The mixture A₅B₂C in a one-dimensional trap, with contact forces

Five bosons A of mass 4, two bosons B of mass 3 and one particle C of mass 3 move in ℝ, each with p²/2m + ½mx² (ħ = ω = 1). A pair at distance r has V = −0.25δ(r) for AA, V = −δ(r) for AB, V = −δ(r) for AC, V = 0 for BB and V = −0.75δ(r) for BC. E is the ground-state energy.

Bounds, including those on the pairs' levels, are rounded outwards (lower ones down, upper ones up). The gap and percentages come from the printed numbers.

The total mass is 20 + 6 + 3 = 29. Post's identity makes H − 1/2 a sum of pair terms ½wp² + ½kr² + V, with k = mm′/29 and w = (m + m′)²/(29mm′). For gδ(r) the lowest level is η√(wk), where 2Γ(¾ − η/2)/Γ(¼ − η/2) = −γ and γ = g/(w³k)^¼.
pair | number | k | w | √(wk) | γ | η | level ≥
AA | 10 | 16/29 | 4/29 | 0.2759 | −1.28163 | −0.7056 | −0.1947
AB | 10 | 12/29 | 49/348 | 0.24138 | −5.424273 | −14.70289 | −3.5490
AC | 5 | 12/29 | 49/348 | 0.24138 | −5.424273 | −14.70289 | −3.5490
BB | 1 | 9/29 | 4/29 | 0.2069 | 0 | 0.5000 | 0.1034
BC | 2 | 9/29 | 4/29 | 0.2069 | −4.4397 | −9.8428 | −2.0365
So E ≥ 0.5 − 10 × 0.1947 − 10 × 3.5490 − 5 × 3.5490 + 0.1034 − 2 × 2.0365 = −58.6516.

The internal kinetic energy of A₅ and B₂ can be reshared, since any normalized mix of pᵢ − P/N, pⱼ − P′/N′ and two species' relative momentum is conjugate to r, with P and P′ their total momenta. A share s from N bosons of total mass M gives like pairs w = 4s/M, and n unlike pairs √w = Σ√(s(N − 1)²/Mn) + √((M + M′)²/29MM′n). A gives 0.269 (was 20/29) to AA, 0.476 (was 6/29) to AB and 0.255 (was 3/29) to AC; B gives 0.858 (was 20/29) to AB, 0.001 (was 6/29) to BB and 0.141 (was 3/29) to BC (0.10 s to optimize).
pair | w, rounded down | √(wk) | γ | η | level ≥
AA | 0.269 × 1/5 ≥ 0.053800 | 0.17229 | −2.596706 | −3.33559 | −0.5747
AB | [√(0.476 × 2/25) + √(0.858 × 1/60) + √(169/8700)]² ≥ 0.20620 | 0.2921 | −4.07463 | −8.2863 | −2.4205
AC | [√(0.255 × 4/25) + √(529/8700)]² ≥ 0.20122 | 0.28855 | −4.150026 | −8.59693 | −2.4807
BB | 0.001 × 2/3 ≥ 0.00066666 | 0.01438 | 0 | 0.5000 | 0.0071
BC | [√(0.141 × 1/12) + √(9/116)]² ≥ 0.14972 | 0.21556 | −4.174844 | −8.70040 | −1.8755
Now E ≥ 0.5 − 10 × 0.5747 − 10 × 2.4205 − 5 × 2.4807 + 0.0071 − 2 × 1.8755 = −45.5994.

From above take exp(−½Σar²), with a = 5.9 for AA, 8.8 for AB, 9.1 for AC, 3.1 for BB and 6.8 for BC. A pair has ⟨r²⟩ = (1/2)R and ⟨δ⟩ = 1/√(πR), where R is its resistance in a network of conductances a. Modes within A have stiffness 5 × 5.9 + 2 × 8.8 + 1 × 9.1 = 56.2 and within B have stiffness 5 × 8.8 + 2 × 3.1 + 1 × 6.8 = 57. Energies are rounded up.
pair | R | (1/4)a(1/m + 1/m′) | (1/4)kR | ⟨V⟩ | all such pairs
AA | 2/56.2 ≈ 0.03559 | 0.7375 | 0.0050 | −0.7476 | −0.0510
AB | (4/5)/56.2 + (1/2)/57 + 1/98.47 ≈ 0.033162 | 1.2834 | 0.0035 | −3.0981 | −18.1120
AC | (4/5)/56.2 + 1/57.28 ≈ 0.031693 | 1.3271 | 0.0033 | −3.1691 | −9.1935
BB | 2/57 ≈ 0.03509 | 0.5167 | 0.0028 | 0 | 0.5195
BC | (1/2)/57 + 1/43.5925 ≈ 0.031712 | 1.1334 | 0.0025 | −2.3761 | −2.4804
With the centre of mass, E ≤ −28.8174.

So −45.5994 ≤ E ≤ −28.8174. The gap 16.7820 is 28% of the trial state's Σ|⟨V⟩| = 59.1, and resharing closed 44% of Post's. Gaussians of the unrounded widths overshoot the reshared levels by totals of 2.1005 for AA, 8.8038 for AB, 4.5108 for AC, 0.0004 for BB and 1.3644 for BC, leaving 0.0021 for the trial state's extra kinetic energy and rounding.

Changing only AB gives:
V for AB | A's share to AB | Post | reshared | upper
δ(r) | 0.018 | −20.000 | −11.198 | −0.402
−0.5δ(r) | 0.242 | −31.960 | −24.960 | −15.573
−2δ(r) | 0.711 | −165.198 | −109.144 | −69.017